Grand potential of free fermions on the hyperkagome lattice at T = 1/2

The infinite hyperkagome lattice has sites A to F in each cell (r₁,r₂,r₃). The bonds are A–B(1,0,0), A–C, A–D, A–F(0,0,−1), B–C, B–E, B–F(−1,0,−1), C–D, C–E, D–E(0,−1,0), D–F, E–F(0,1,0) and their translates, where a bare letter means cell 0. Spinless fermions hop with the one-particle matrix h, whose elements are −1 on every bond, at zero chemical potential. With Boltzmann's constant 1, bound W = −T ln 2 − Ω, where Ω is the grand potential per site.

Bounds are rounded outwards (lower ones down, upper ones up), and the gaps between them come from the printed numbers.

Over h's eigenvalues ε, Ω = ⟨ε⟩/2 − T⟨ln 2cosh(ε/2T)⟩. So W is the mean of g(x) = (1/2) ln cosh(√x) over the spectrum of x = h². As a sum of T ln(1 + x/ν²) over Matsubara frequencies ν, g has derivatives of alternating sign. The largest absolute row sum of h is 4, so x ≤ 16.

Summing the squares in a row of hᵏ gives the diagonal of h²ᵏ.
h²: 4×1² = 4; h⁴: 4² + 12×1² = 28; h⁶: 4×7² + 4² + 8×2² + 16×1² = 260; h⁸: 28² + 4×15² + 8×11² + 16×3² + 32×1² = 2828.

For k = 0, 1, …, the moments mₖ = ⟨xᵏ⟩ begin 1, 4, 28, 260, 2828, 33384, 412804, 5266692. The means of (16 − x)xᵏ begin 12, 36, 188, 1332, 11864, 121340.

A Gauss, Radau or Lobatto rule replaces the spectrum by a few weighted nodes with the same moments up to order K, fixing none, one or both ends of x's range as nodes. The others are the roots of a polynomial that is orthogonal under the weight which vanishes at those ends. The rule integrates a Hermite interpolant of g, whose remainder has one sign, so rules with a node at 0 give lower bounds and the others upper bounds.
K = 1: Lobatto gives (3/4) g(0) + (1/4) g(16), so W ≥ 0.413.
   Gauss gives g(4), so W ≤ 0.663.
K = 2: Radau gives (3/7) g(0) + (4/7) g(7), so W ≥ 0.559.
   Radau gives (12/13) g(3) + (1/13) g(16) ≈ 0.494 + 0.127, so W ≤ 0.621.
K = 3: Lobatto gives (15/47) g(0) + 0.6396 g(47/9) + (4/97) g(16) ≈ 0 + 0.512 + 0.068, so W ≥ 0.580.
   Gauss, from the roots of 3x² − 37x + 64, gives 0.7651 g((37 − √601)/6) + 0.23486 g((37 + √601)/6) ≈ 0.3075 + 0.2948, so W ≤ 0.603.
K = 4: Radau, from the roots of 4x² − 63x + 181, gives (41/181) g(0) + 0.6421 g((63 − √1073)/8) + 0.1314 g((63 + √1073)/8) ≈ 0 + 0.4082 + 0.1818, so W ≥ 0.5900.
   Radau, from the roots of 15x² − 144x + 197, gives 0.6573 g((72 − √2229)/15) + 0.3190 g((72 + √2229)/15) + (41/1733) g(16) ≈ 0.2189 + 0.3397 + 0.0391, so W ≤ 0.5977.
K = 5: Lobatto, from the roots of 788x² − 11043x + 28513, gives 0.203311 g(0) + 0.627043 g(3.4134) + 0.158293 g(10.6006) + 0.0113532 g(16) ≈ 0 + 0.3696 + 0.2029 + 0.0188, so W ≥ 0.5913.
   Gauss, from the roots of 164x³ − 3039x² + 13045x − 9728, gives 0.4360 g(0.9419) + 0.462815 g(5.00436) + 0.1012 g(12.58) ≈ 0.08971 + 0.35989 + 0.14444, so W ≤ 0.5941.
K = 6: Radau, from the roots of 2432x³ − 59892x² + 426955x − 815129, gives 0.1864 g(0) + 0.5830 g(3.058) + 0.16738 g(8.1952) + 0.06322 g(13.37) ≈ 0 + 0.3164 + 0.1818 + 0.0937, so W ≥ 0.5919.
   Radau, from the roots of 2108x³ − 34008x² + 119155x − 58661, gives 0.3312 g(0.5871) + 0.532383 g(4.16464) + 0.128627 g(11.3811) + 0.007778 g(16) ≈ 0.04449 + 0.36318 + 0.17246 + 0.01286, so W ≤ 0.5930.

Gaps are relative to the last row's midpoint, W ≈ 0.592, and some odd K are skipped.
K | W ≥ | W ≤ | gap/W
6 | 0.5919 | 0.5930 | 0.19%
7 | 0.59221 | 0.59264 | 0.073%
8 | 0.59238 | 0.59256 | 0.030%
10 | 0.592440 | 0.592469 | 0.0049%
12 | 0.5924480 | 0.5924527 | 0.00079%
14 | 0.59245002 | 0.59245090 | 0.00015%
These rules and 14 exact moments took 1 s. The high-temperature series begins 1 − 7/6 + 26/9 − 1717/180 ≈ −6.817, with growing terms. At K = 8, knowing only x ≤ 32 gives W ≤ 0.59260, and having no ceiling W ≤ 0.59264, which multiply the gap by 1.2 and 1.4.

The derivatives of ½√x tanh(√x/2T) and of √x alternate too. At K = 14, the first gives the energy −0.8359998 ≤ ⟨H − μN⟩ ≤ −0.8359898 per site, hence for the entropy s = (⟨H − μN⟩ − Ω)/T, 0.206047 ≤ s ≤ 0.206070. The second gives −0.891 ≤ Ω ≤ −0.879 at T = 0.